A donor with 31 nuclei, in a field

An electron spin 1/2 has H = 100 Sᶻ + Σ A S·I (model values, MHz) with 1 × ³¹P (I = 1/2, A = 50), 6 × ²⁹Si (I = 1/2, A = 20), 12 × ²⁹Si (I = 1/2, A = 6) and 12 × ²⁹Si (I = 1/2, A = 2). Bound the lowest energy E at M = Sᶻ + Σ Iᶻ = −10, 0 and 8.

Bounds are rounded outwards (lower ones down, upper ones up), and the pieces' minima and the coefficients in Hψ/ψ are rounded down. Gains and percentages come from the printed bounds.

A star of bonds has no sign problem, so by Perron–Frobenius each group's total spin K is maximal in the lowest state, K = (1/2, 3, 6, 6). Give each a piece A S·K + βSᶻ − μm, with m = Sᶻ + Kᶻ. These sum to H − μM if Σβ = 100 + 3μ, and then E ≥ μM + the sum of their minima. Their lower Breit–Rabi levels are −A/4 − μm − ½√(A²(K+½)² + 2Aβm + β²), or AK/2 ± β/2 − μm in the stretched states m = ±(K+½). With μ = 0, β = (76, 24, 0, 0) gives E ≥ −57.987 − 49.374 − 21.000 − 7.000 = −135.361 at every M.

Barta's bound is E ≥ min Hψ/ψ for any ψ > 0, with the off-diagonal elements made negative. View a group as 2K qubits with n up, and take ψ = Π zⁿ. To the diagonal energy, flip-flops add −Σ|A|z(2K − n)/2 with the electron up, and −Σ|A|n/(2z) with it down.

M = −10. The basis state Sᶻ = −1/2, Kᶻ = (1/2, 2, −6, −6) gives E ≤ −(100 + 50×1/2 + 20×2 − 6×6 − 2×6)/2 = −58.5. With μ = −4 the minima are:
  A = 50, β = 13, at m = 0: −12.5 − ½√(50² + 13²) ≥ −38.332
  A = 20, β = 29, at m = −1/2: −5 − 2 − ½√(70² − 580 + 29²) ≥ −42.921
  A = 6, β = 34, at m = −9/2: −1.5 − 18 − ½√(39² − 1836 + 34²) ≥ −34.000
  A = 2, β = 12, at m = −13/2 (stretched): 6 − 6 − 26 ≥ −26.000
So E ≥ −38.332 − 42.921 − 34.000 − 26.000 + 40 = −101.253. With z = (1.3, 1.16, 0.192, 0.0567), Hψ/ψ is at least:
  electron up, Σn = 5: −126.193 + 57.5n₁ + 21.6n₂ + 3.576n₃ + 1.056n₄, least at (0, 0, 0, 5): −120.913
  electron down, Σn = 6: 16.5 − 44.231n₁ − 18.621n₂ − 18.625n₃ − 18.637n₄, least at (1, 0, 0, 5): −120.916
So E ≥ −120.916 by Barta. Diagonalizing 85 states certifies [−77.963, −77.962], with ⟨Kᶻ⟩ ≈ (0.26, 0.81, −4.87, −5.91).

M = 0. The basis state Sᶻ = −1/2, Kᶻ = (1/2, 3, 3, −6) gives E ≤ −(100 + 50×1/2 + 20×3 + 6×3 − 2×6)/2 = −95.5. With μ = −1.4 the minima are:
  A = 50, β = 44, at m = 0: −12.5 − ½√(50² + 44²) ≥ −45.802
  A = 20, β = 10.8, at m = 5/2: −5 + 3.5 − ½√(70² + 1080 + 10.8²) ≥ −40.541
  A = 6, β = 24, at m = 3/2: −1.5 + 2.1 − ½√(39² + 432 + 24²) ≥ −24.545
  A = 2, β = 17, at m = −9/2: −0.5 − 6.3 − ½√(13² − 306 + 17²) ≥ −12.965
So E ≥ −45.802 − 40.541 − 24.545 − 12.965 = −123.853. With z = (1.5, 1.5, 1.5, 1), Hψ/ψ is at least:
  electron up, Σn = 15: −210 + 62.5n₁ + 25n₂ + 7.5n₃ + 2n₄, least at (0, 0, 3, 12): −163.5
  electron down, Σn = 16: 16.5 − 41.667n₁ − 16.667n₂ − 5n₃ − 2n₄, least at (1, 6, 9, 0): −170.169
So E ≥ −170.169 by Barta. Diagonalizing 314 states certifies [−105.623, −105.622], with ⟨Kᶻ⟩ ≈ (0.44, 2.67, 3.05, −5.73).

M = 8. The basis state Sᶻ = −1/2, Kᶻ = (1/2, 3, 6, −1) gives E ≤ −(100 + 50×1/2 + 20×3 + 6×6 − 2×1)/2 = −109.5. With μ = −0.8 the minima are:
  A = 50, β = 60, at m = 0: −12.5 − ½√(50² + 60²) ≥ −51.552
  A = 20, β = 7.6, at m = 5/2: −5 + 2 − ½√(70² + 760 + 7.6²) ≥ −40.808
  A = 6, β = 13, at m = 9/2: −1.5 + 3.6 − ½√(39² + 702 + 13²) ≥ −22.355
  A = 2, β = 17, at m = −1/2: −0.5 − 0.4 − ½√(13² − 34 + 17²) ≥ −11.196
So E ≥ −51.552 − 40.808 − 22.355 − 11.196 − 6.4 = −132.311. With z = (1.96, 1.96, 6.9, 22.7), Hψ/ψ is at least:
  electron up, Σn = 23: −703.9 + 74n₁ + 29.6n₂ + 23.7n₃ + 23.7n₄, least at (0, 0, 12, 11): −158.8
  electron down, Σn = 24: 16.5 − 37.756n₁ − 15.103n₂ − 3.435n₃ − 1.045n₄, least at (1, 6, 12, 5): −158.319
So E ≥ −158.8 by Barta. Diagonalizing 140 states certifies [−116.408, −116.407], with ⟨Kᶻ⟩ ≈ (0.48, 2.94, 5.81, −0.76).

Each bound's distance from the upper end of E's enclosure, relative to that end's gain below the basis state. The last two bounds optimize a log ψ that is quadratic in the n's:
M | gain | pieces | Barta | quadratic, lower | quadratic, upper
−10 | 19.462 | 120% | 221% | −79.28 (6.8%) | −77.907 (0.28%)
0 | 10.122 | 180% | 638% | −108.72 (31%) | −105.531 (0.90%)
8 | 6.907 | 230% | 614% | −119.24 (41%) | −116.373 (0.49%)